Zero-point isotope shift between ¹³⁰Te¹H⁻ and ¹³⁰Te²H⁻

The ¹Σ⁺ state of ¹³⁰Te¹H⁻, not rotating, is modelled in cm⁻¹ on the whole line by

H = −37.926 d²/dx² + V, V = 27890y² − 700y³ + 800y⁴ − 600y⁵, y = 1 − e⁻ˣ < 1.

Here x = 1.5(r − 1.673) for a bond length r in Å, and the reduced mass 1.0001 u gives the kinetic coefficient K = 37.926. V was fitted to CCSD(T)/def2-TZVPPD energies from 1.36 to 2.32 Å (rms error 5 cm⁻¹ about its unrounded minimum) and made to keep a single well outside that range; the rounded numbers define H.

For ¹³⁰Te²H⁻ (reduced mass 1.9834 u) V is the same and K = 19.124. With E(K) the lowest eigenvalue, bound Δ = E(37.926) − E(19.124), and the rms spread of r in ¹³⁰Te¹H⁻. All claims are about this model, not about experiment.

Bounds, including derived ones and any figure marked "at least", are rounded outwards (lower ones down, upper ones up). Percentages of Δ come from the printed bounds, and ⟨V⟩ is the printed upper bound less the kinetic energy.

Sturm's theorem gives V ≥ 27390y², a Morse curve, so at each K used below

E(K) ≥ √(27390K) − K/4.

This is 1009.73 for ¹³⁰Te¹H⁻ and 718.96 for ¹³⁰Te²H⁻. The state exp(−px − be⁻ˣ) has kinetic energy Kp/2. For ¹³⁰Te¹H⁻, p = 26.68 and b = 27.2 give 505.9328 and ⟨V⟩ ≈ 513.6279, so E ≤ 1019.5607, with energy variance 36.15. For ¹³⁰Te²H⁻, p = 37.68 and b = 38.2 give 360.2962 and ⟨V⟩ ≈ 365.5302, so E ≤ 725.8264, with energy variance 12.85. From V ≥ 27300y², the next levels are at least 2967 and 2124. Temple's inequality subtracts 36.15/1947.4 and 12.85/1398.2, leaving the lower bounds 1019.5420 and 725.8171.

Subtracting gives 283 ≤ Δ ≤ 301 with the Morse bound. But H is linear in K, so E(K) is concave, and the slope Δ/18.802 lies between those of chords reaching a distance h further out on either side, to fictitious masses. Errors in E are then multiplied by 18.802/h, while curvature costs more as h grows. With h = 10, the Morse formula gives E(47.926) ≥ 1133.74 and E(9.124) ≥ 497.62, so

(1133.74 − 1019.5607)/10 ≤ Δ/18.802 ≤ (725.8264 − 497.62)/10, or 214 ≤ Δ ≤ 430.

The table repeats this with three grades of bound on E, each also calculated at the fictitious masses. The last multiplies the trial state by a sextic in y (4 ms per mass), which gives [1019.554963, 1019.554964] and [725.823757, 725.823758] for the two real ones.

Δ from | Morse | Temple | Temple, 7 functions
subtraction | [283, 301] | [293.715, 293.744] | [293.731205, 293.731207]
h = 10 | [214, 430] | [235, 421] | [235, 421]
h = 3 | [181, 410] | [245, 370] | [245, 370]
h = 0.8 | [15, 517] | [248, 359] | [249, 359]
h = 0.2 | [−677, 999] | [248, 357] | [250, 356]
h = 0.04 | [−4377, 3581] | [241, 359] | [250, 355]

With the Morse bound, subtraction (6.1% of Δ) beats the best chords (74%, at h = 10). With Temple's, subtraction (0.0099% of Δ) beats the best chords (37%, at h = 0.2). With 7 functions, subtraction (6.8×10⁻⁷% of Δ) beats the best chords (36%, at h = 0.04). The table's best ends give 293.731205 ≤ Δ ≤ 293.731207 cm⁻¹. The harmonic rule √27890·(√37.926 − √19.124) = 298.152 is too high by at least 4.4; less the Morse term 18.802/4 it is 293.452, too low by at least 0.27.

The slope dE/dK is ⟨−d²/dx²⟩. Chords to K = 37.926 ± 0.04, with 11 functions, put it between 13.3202 and 13.3274, so Heisenberg's inequality gives Var x ≥ 1/(4·13.3274). In the other direction, the sum rule Σₙ(Eₙ − E₀)|x₀ₙ|² = 37.926 gives Var x ≤ 37.926/(E₁ − E₀). From V ≥ 27300y², E₂ ≥ 4850, and Lehmann's method with 10 functions proves E₁ − E₀ ≥ 1981.18. Dividing by the scale 1.5 Å⁻¹, the rms spread of r in ¹³⁰Te¹H⁻ lies in [9.130, 9.224] pm. A grid solution has 9.178 pm, with 2.0% of the sum rule beyond n = 1 (both uncertified). The harmonic value 9.0524 pm is too low by at least 0.077 pm.

Gaps and ratios use the printed bounds unless stated. Intermediate decimals and uncertified values are each rounded from full precision, but the Morse term is subtracted from the harmonic rule as printed.